Closed-walk bounds for the Γ-matrix Kitaev model on the hexaboride net, K = (1, 1)

Spins 3/2, each with five anticommuting Hermitian matrices Γ that square to 1, sit on the infinite hexaboride net (octahedra joined into a cubic array). Its 3D cell has six sites (A1 to A6), and A3(1,0,0) is A3 shifted by (1,0,0) cells. Each cell's 15 bonds form two symmetry classes:
class 1, K₁ = 1: A1–A2, A1–A4, A1–A5, A1–A6, A2–A3, A2–A4, A2–A6, A3–A4, A3–A5, A3–A6, A4–A5, A5–A6 (making octahedra)
class 2, K₂ = 1: A1–A3(1,0,0), A2–A5(0,−1,0), A4–A6(0,0,1) (making dimers)
A site uses a different Γ for each of its bonds in H = Σ K ΓᵢΓⱼ. Bound the ground-state energy per site, e, without assuming a flux sector.

Bounds are rounded outwards (lower ones down, upper ones up), and any percentage after “over” down. Gaps come from the printed bounds.

Kitaev's mapping turns H into free Majorana fermions with conserved bond signs uᵢⱼ = −uⱼᵢ = ±1. For the best signs, e = −⟨|ε|⟩/2, averaged over the eigenvalues ε of Mᵢⱼ = iKuᵢⱼ. Row sums show |ε| ≤ 5. The moments μₙ = ⟨εⁿ⟩ count closed walks, and odd loops cancel against their reverses. Let w₁, w₂, w₃, w₄ be the mean product of iu around these loops, from −1 (π flux) to 1:
w₁: A1–A2–A3–A4, twelve squares a cell
w₂: A1–A2–A3–A5, three squares a cell
w₃: A1–A4–A3–A2–A6–A5, twelve hexagons a cell
w₄: A1–A2–A4–A3–A5–A6, four hexagons a cell
With ΣK² = 5 at A1,
  μ₂ = 5
  μ₄ = 45 + 16w₁ + 4w₂
  μ₆ = 477 + 360w₁ + 96w₂ + 24w₃ + 8w₄
  μ₈ = 5489 + 6336w₁ + 1760w₂ + 704w₃ + 192w₄ + 248v
where −1 ≤ v ≤ 1 averages the 30 further loops a cell that 8 steps can trace.

Cauchy–Schwarz gives e ≥ −√μ₂/2 ≥ −1.1181. An even polynomial that touches t = |ε| from above at 2 and 5/2 uses more:
  10100 + 6141t² − 408t⁴ + 16t⁶ − 14580t = (t − 2)²(2t − 5)²(101 + 36t + 4t²) ≥ 0.
Averaging gives 14580⟨|ε|⟩ ≤ 30077 − 768w₁ − 96w₂ + 384w₃ + 128w₄, which is at most 31453, at w₁ = −1, w₂ = −1, w₃ = 1 and w₄ = 1. So e ≥ −31453/29160 > −1.0787.

For a trial sector, take u = 1 along each bond as listed, but −1 on A2–A6, A3–A5, A2(0,0,1)–A6(0,0,1), A3(0,0,1)–A5(0,0,1), A1(0,0,1)–A3(1,0,1) and A4(0,0,1)–A6(0,0,2), repeated by (1,0,0), (0,1,1) and (0,1,−1). Then w₁ = −1, w₂ = 1, w₃ = 1 and w₄ = 1, and this sector has μ₄ = 33 and μ₆ = 245. Hölder's inequality gives e ≤ −√(μ₂³/μ₄)/2 ≤ −0.9731, and polynomials under |ε| of degree 8, 12 and 32 give −1.0487, −1.0629 and −1.0649. An uncertified band sum is −1.0650.

Any even polynomial above |ε| on [0, 5] bounds e from below once every loop is given its worst flux. A linear program picks one of each degree, and Sturm's theorem checks it. The last two columns describe the uncertified optimum, and like the gap they use the loop relations.
degree | loop types | e ≥ | with loop relations | relative gap to −1.0649 | touches at t | w₁, w₂, w₃, w₄
2 | 0 | −1.1181 | −1.1181 | 5.0% | 2.2 | –
4 | 2 | −1.1181 | −1.1004 | 3.3% | 2.1, 5.0 | −1, 1
6 | 4 | −1.0679 | −1.0679 | 0.28% | 1.5, 2.8 | −1, 1, 1, 1
8 | 8 | −1.0679 | −1.0673 | 0.23% | 1.5, 2.8, 5.0 | −1, 1, 1, 1
10 | 28 | −1.0679 | −1.0653 | 0.038% | 1.3, 2.4, 2.9 | −1.00, 1, 1, 1.00
12 | 121 | −1.0679 | −1.0652 | 0.028% | 1.3, 2.2, 2.9, 5.0 | −1, 1, 1, 1
Two loops of type 1 merge into one of type 2, whose sign is their product. That relation requires −2w₁ − w₂ ≤ 1. Without the relations, the optimum at degree 4 has w₁ = −1 and w₂ = −1, which makes the left side 3.

The best lower bound is the table's entry for degree 12 with loop relations, from a separate polynomial that isn't printed. So −1.0652 ≤ e ≤ −1.0649. At degree 12 with the loop relations, w₁ ≥ −0.99 would force e ≥ −1.0648, so over 99% of those squares have π flux; and w₂ ≤ 0.98 would force e ≥ −1.0647, so over 99% of those squares have zero flux; and w₃ ≤ 0.98 would force e ≥ −1.0645, so over 99% of those hexagons have zero flux. Only w₁, w₂ and w₃ were tested in this way.